A donor in a parabolic wire

The confinement has ω_x = 0.25 and ω_y = 0.5. In effective atomic units and without spin, H = ½p² + 0.03125x² + 0.125y² − 1/r. Enclose E, the lowest level with even parity under x → −x, even parity under y → −y and odd parity under z → −z, in the 3D continuum.

Bounds, including intermediate ones, are rounded outwards (lower ones down, upper ones up). Gaps and percentages come from the printed numbers.

Expanded, H = H₀ − 1/r with H₀ = ½p² + 0.03125x² + 0.125y². Its normal modes have Ω = 0.25 along x; Ω = 0.5 along y, and motion along z is free. So its spectrum in the sector starts at E₀ = 0.375.

Dropping the harmonic terms leaves the Coulomb level n = 2, so E ≥ −1/8. Giving 0.315p² to the attraction puts its level n = 2 at −0.125/0.63. Then H₀ − 0.315p² starts at 0.375·√0.37 ≥ 0.2281. Together, E ≥ 0.0296. From above, the trial function r e^(−λr) with nℓ, abs(m) = 2p, 0 has ⟨H⟩ = 0.5λ² − 0.5λ + (15/64)/λ², and λ = 0.99 gives E ≤ 0.2342.

To prove E ≥ ε, show that H − ε has no negative eigenvalue. For a share t of the kinetic energy, write H − ε = [t(p² + λ²)/2 − 1/r] + W. The bracket is diagonal in the Sturmians, which are Coulomb functions with the common exponent λ and ⟨1/r⟩ = 1. Its entries are tλn − 1, with n = radial nodes + ℓ + 1, so only the first few are negative. If W ≥ 0, then W ≥ WP(PWP)⁻¹PW for any projector P (Aronszajn), and with P on a few Sturmians that leaves a finite matrix. For one function φ, with w = ⟨s, Wφ⟩ on each Sturmian s, the determinant changes sign, so that one negative eigenvalue is lifted, if ⟨φ, Wφ⟩ + Σw²/(tλn − 1) < 0. Sturmians left out of a table have w = 0.

Take t = 0.37, λ = 1.1 and ε = 0.073. Then H₀ − 0.185p² starts at 0.375·√0.63 ≥ 0.29764. That is at least ε + tλ²/2 = 0.29685, so W ≥ 0. For the single Sturmian φ with nℓ, abs(m) = 2p, 0,
  Wφ = [1.386/r − 0.678 + 0.03125x² + 0.125y²]φ.
The table has each operator's element between s and φ at λ = 1. By scaling, w is their sum with the weights −0.678/1.1 ≈ −0.61636, 0.03125/1.1³ ≈ 0.023479 and 0.125/1.1³ ≈ 0.093914, plus 1.386 for s = φ.
s (nℓ, abs(m)) | overlap | x² | y² | w | tλn − 1 | w²/(tλn − 1)
2p, 0 | 2 | 3 | 3 | 0.5055 | −0.186 | −1.374
3p, 0 | −1 | −9/2 | −9/2 | 0.08809 | 0.221 | 0.03511
4p, 0 | 0 | 9√10/10 | 9√10/10 | 0.3341 | 0.628 | 0.1777
4f, 2 | 0 | 2√6 | −2√6 | −0.3451 | 0.628 | 0.1896
4f, 0 | 0 | −6√10/5 | −6√10/5 | −0.4455 | 0.628 | 0.3160
5p, 0 | 0 | −3√5/10 | −3√5/10 | −0.07875 | 1.035 | 0.005992
5f, 2 | 0 | −√3 | √3 | 0.1220 | 1.035 | 0.01438
5f, 0 | 0 | 3√5/5 | 3√5/5 | 0.1575 | 1.035 | 0.02397
The last column and ⟨φ, Wφ⟩ = 0.5055 add up to −0.11 < 0. That lifts the bracket's only negative entry, so E ≥ 0.073.

A mixture φ = Σ c·s does better, at t = 0.45, λ = 0.9 and ε = 0.093. Then H₀ − 0.225p² starts at 0.375·√0.55 ≥ 0.27810. That covers ε + tλ²/2 = 0.27525. With ⟨X⟩ for ⟨s, Xφ⟩ at λ = 0.9,
  w = ⟨s, Wφ⟩ = 0.495·n·c − 0.498⟨1⟩ + 0.03125⟨x²⟩ + 0.125⟨y²⟩.
s (nℓ, abs(m)) | c | ⟨1⟩ | ⟨x²⟩ | ⟨y²⟩ | w | tλn − 1 | w²/(tλn − 1)
2p, 0 | 5 | 10.000 | 14.403 | 14.403 | 2.2205 | −0.19 | −25.951
3p, 0 | 1 | −2.22222 | −14.4033 | −14.4033 | 0.34115 | 0.215 | 0.54132
4p, 0 | 0 | −1.7568 | 0 | 0 | 0.87489 | 0.62 | 1.2346
4f, 2 | 0 | 0 | 16.800 | −16.800 | −1.5750 | 0.62 | 4.0010
4f, 0 | 0 | 0 | −13.013 | −13.013 | −2.0333 | 0.62 | 6.6682
5p, 0 | 0 | 0 | 6.4413 | 6.4413 | 1.0065 | 1.025 | 0.98833
5f, 2 | 0 | 0 | 4.7519 | −4.7519 | −0.44549 | 1.025 | 0.19362
5f, 0 | 0 | 0 | −3.6808 | −3.6808 | −0.57513 | 1.025 | 0.32271
6p, 0 | 0 | 0 | −2.4346 | −2.4346 | −0.38041 | 1.43 | 0.101
6f, 2 | 0 | 0 | −5.0401 | 5.0401 | 0.47251 | 1.43 | 0.15613
6f, 0 | 0 | 0 | 3.9040 | 3.9040 | 0.61000 | 1.43 | 0.26021
Here Σ cw = 11.44 and the last column sums to −11.48. Their total is negative, so E ≥ 0.093.

Now P takes all Sturmians with n ≤ N. The upper bound is Rayleigh–Ritz's in the same shells, with its own λ, and both are checked in interval arithmetic.
N | functions | λ | t | lower | upper | gap/binding | seconds, given λ
2 | 1 | 1.1 | 0.36 | 0.071 | 0.24 | 0.70 | 0.02
3 | 2 | 0.9 | 0.45 | 0.093 | 0.213 | 0.50 | 0.01
4 | 5 | 1.3 | 0.25 | 0.108 | 0.154 | 0.19 | 0.01
6 | 14 | 1.5 | 0.188 | 0.1248 | 0.1384 | 0.056 | 0.03
8 | 30 | 1.5 | 0.18 | 0.1310 | 0.1351 | 0.017 | 0.02
11 | 70 | 1.5 | 0.18 | 0.13327 | 0.13414 | 0.0036 | 0.04
15 | 168 | 1.5 | 0.18 | 0.133794 | 0.133883 | 3.7e-4 | 0.3
21 | 440 | 2 | 0.109 | 0.1338596 | 0.1338630 | 1.4e-5 | 1
λ and t are only roughly tuned in each row, so a row can do worse than an earlier bound. The binding energy obeys 0.2411370 ≤ E₀ − E ≤ 0.2411404, and relative gaps use its lower end. The earlier lower bounds fall short of the best upper one by 107% (free atom), 43% (shared kinetic energy), 25% (one-function projection) and 17% (mixture).

Keeping only the lowest angular momenta, at N = 15 and the same λ, with t searched afresh:
max ℓ | its weight in ψ at N = 21 (uncertified) | lower | upper
1 | 0.8713 | 0.081 | 0.207
3 | 0.1092 | 0.116 | 0.150
5 | 0.0161 | 0.1287 | 0.1376
7 | 0.0028 | 0.1322 | 0.13484
9 | 5.3e-4 | 0.13334 | 0.13413

The best Ritz function's moments (uncertified), with the first trial's in brackets, are ⟨1/r⟩ ≈ 0.382 (0.495), ⟨x²⟩ ≈ 1.56 (1.53), ⟨y²⟩ ≈ 0.909 (1.53) and ⟨z²⟩ ≈ 9.67 (4.59).

Varying a factor on the confining frequencies:
factor | E₀ | binding at least | at most
0.3 | 0.1125 | 0.18772 | 0.18773
0.7 | 0.2625 | 0.22379 | 0.22380
1 | 0.375 | 0.24113 | 0.24115
1.4 | 0.525 | 0.25835 | 0.25842

The sector's lowest level of H + gy² is concave in g, and its slope is the mean ⟨y²⟩. So the chords between lower bounds at ±g and E ≤ 0.1338630 enclose that mean.
g | lower at g | lower at −g | mean ≥ | ≤
0.009 | 0.1419143 | 0.1255437 | 0.894 | 0.925
0.0009 | 0.1346763 | 0.1330393 | 0.903 | 0.916
0.00009 | 0.1339414 | 0.1337778 | 0.871 | 0.947